Positive kernels for the spin-½ chain with Heisenberg couplings (1/r)(1/2)^(r − 1) and short-range Heisenberg bonds

Each site n ∈ ℤ has a spin Sₙ of length ½ (ħ = 1), and

H = Σₙ Σᵣ J(r) Sₙ·Sₙ₊ᵣ + Σₙ [0.5 Sₙ·Sₙ₊₁],

with J(r) = (1/r)(1/2)^(r − 1) for every r ≥ 1. Bound the ground-state energy per site, e, with no cut-off on the range.

Bounds are rounded outwards (lower ones down, upper ones up), and each term of a lower bound, such as the self-energy, is rounded down. Gaps and percentages come from the printed numbers.

For a block of ℓ adjacent spins with total spin T, let Q(ℓ) = T² ≥ 0. Summed over positions, it holds each pair at distance r < ℓ with weight 2(ℓ − r), and each Sₙ² with weight ℓ. Since J = 1, 1/4, 1/12, 1/32, 1/80, 1/192, … is convex, the numbers a(ℓ) = [J(ℓ − 1) − 2J(ℓ) + J(ℓ + 1)]/2 are positive: a(4) = 1/60, a(5) = 11/1920, a(6) ≈ 0.00216, a(7) ≈ 0.000860, …. Per site, the sum of a(ℓ)Q(ℓ) over ℓ ≥ 4 is ½G(0) Sₙ² + Σᵣ G(r) Sₙ·Sₙ₊ᵣ, where G equals J for r ≥ 3 and continues inwards along a straight line, G(2) = 13/96, G(1) = 3/16 and G(0) = 23/96. G is called a positive kernel because this operator is nonnegative. Odd blocks have half-integer spin and Q ≥ 3/4, so it is even at least (3/4)[a(5) + a(7) + …] ≥ 0.0050.

Taking that operator out of H leaves J − G = 13/16 at r = 1 and 11/96 at r = 2, the short-range terms, and the self-energy −(23/192) Sₙ² = −23/256. Apart from that constant, this is the sum of the translates of

K = (21/32) (S₁·S₂ + S₂·S₃) + (11/96) S₁·S₃,

and so at least K's lowest level per site. The sectors of K begin at −241/384 ≈ −0.627604 for total spin ½ (2 multiplets) and 137/384 ≈ 0.357 for 3/2 (1). So e ≥ −0.6277 − 0.0899 + 0.005 = −0.7126.

A matrix-product state of bond dimension 24, with blocks of over 49 spins bounded piecewise by Cauchy–Schwarz, gives e ≤ −0.630. It has ⟨Q(4)⟩ = 0.76, ⟨Q(5)⟩ = 0.88, ⟨Q(6)⟩ = 0.84, ⟨Q(7)⟩ = 0.92 and ⟨Q(12)⟩ = 0.97. Its Σ a(ℓ)[⟨Q(ℓ)⟩ − min Q(ℓ)] over 4 ≤ ℓ ≤ 49 is 0.016, which is 19% of the gap from −0.630 down to −0.7126.

Using only blocks with ℓ ≥ 6 gives G(0), …, G(4) ≈ 0.0490, 0.0417, 0.0344, 0.0271, 0.01979, so J − G ≈ 0.9583, 0.2156, 0.0562, 0.0115. Sharing each remaining term unevenly among its copies on five spins gives

K = 0.25 S₁·S₂ + 0.47915 S₂·S₃ + 0.47915 S₃·S₄ + 0.25 S₄·S₅ + 0.2156 S₂·S₄ + 0.0281 S₁·S₄ + 0.0281 S₂·S₅ + 0.0115 S₁·S₅.

The sectors of K begin at −0.6492 for total spin ½, −0.349 for 3/2 and 0.4354 for 5/2. So e ≥ −0.6492 − 0.0184 (self-energy) + 0.0007 (odd blocks) − 0.0002 (rounding of the couplings) = −0.6671.

Below, couplings that fit in a cluster are bounded by minimizing over density matrices with equal left and right marginals. The longer ones are each set to their least value, −0.75 J(r), or absorbed in a kernel that equals J at those distances. It is the straight line, or an optimized one that may hold any squares of weighted sums of 25 adjacent spins and reweight the odd blocks. A gap is the distance to −0.630 as a fraction of |e| ≈ 0.630.

spins | ΣJ beyond the cluster | bond by bond | gap | straight line | gap | optimized | gap | its time
3 | 0.14 | −0.790 | 25% | −0.7124 | 13% | −0.712 | 13% | 0.1 s
4 | 0.053 | −0.769 | 22% | −0.7124 | 13% | −0.712 | 13% | 0.1 s
5 | 0.022 | −0.679 | 7.8% | −0.665 | 5.6% | −0.665 | 5.6% | 0.1 s
6 | 0.0092 | −0.675 | 7.1% | −0.665 | 5.6% | −0.665 | 5.6% | 0.1 s
7 | 0.0040 | −0.652 | 3.5% | −0.650 | 3.2% | −0.650 | 3.2% | 0.4 s
8 | 0.0018 | −0.651 | 3.3% | −0.650 | 3.2% | −0.650 | 3.2% | 0.2 s
9 | 0.00079 | −0.643 | 2.1% | −0.642 | 1.9% | −0.642 | 1.9% | 0.5 s
10 | 0.00036 | −0.643 | 2.1% | −0.642 | 1.9% | −0.642 | 1.9% | 5 s

Altogether −0.642 ≤ e ≤ −0.630. The lower bound comes from the table's optimized entry for ten spins, by a separate certificate that is not printed. On ten spins the treatment of the far bonds hardly matters. The kernels there, and the uncertified means of Sₙ·Sₙ₊ᵣ, are:

r | J | straight-line G | optimized G | mean with the optimized G | in the trial state
0 | – | 0.00126 | 0.00209 | – | –
1 | 1.0 | 0.00115 | 0.00190 | −0.451 | −0.443
2 | 0.25 | 0.00105 | 0.00178 | 0.183 | 0.173
3 | 0.083 | 0.00094 | 0.00160 | −0.161 | −0.138
4 | 0.031 | 0.00083 | 0.00140 | 0.119 | 0.093
5 | 0.013 | 0.00073 | 0.00119 | −0.129 | −0.082
6 | 0.0052 | 0.00062 | 0.00098 | 0.119 | 0.064
7 | 0.0022 | 0.00051 | 0.00077 | −0.161 | −0.059
8 | 0.00098 | 0.00041 | 0.00057 | 0.183 | 0.049
9 | 0.00043 | 0.00030 | 0.00040 | −0.451 | −0.046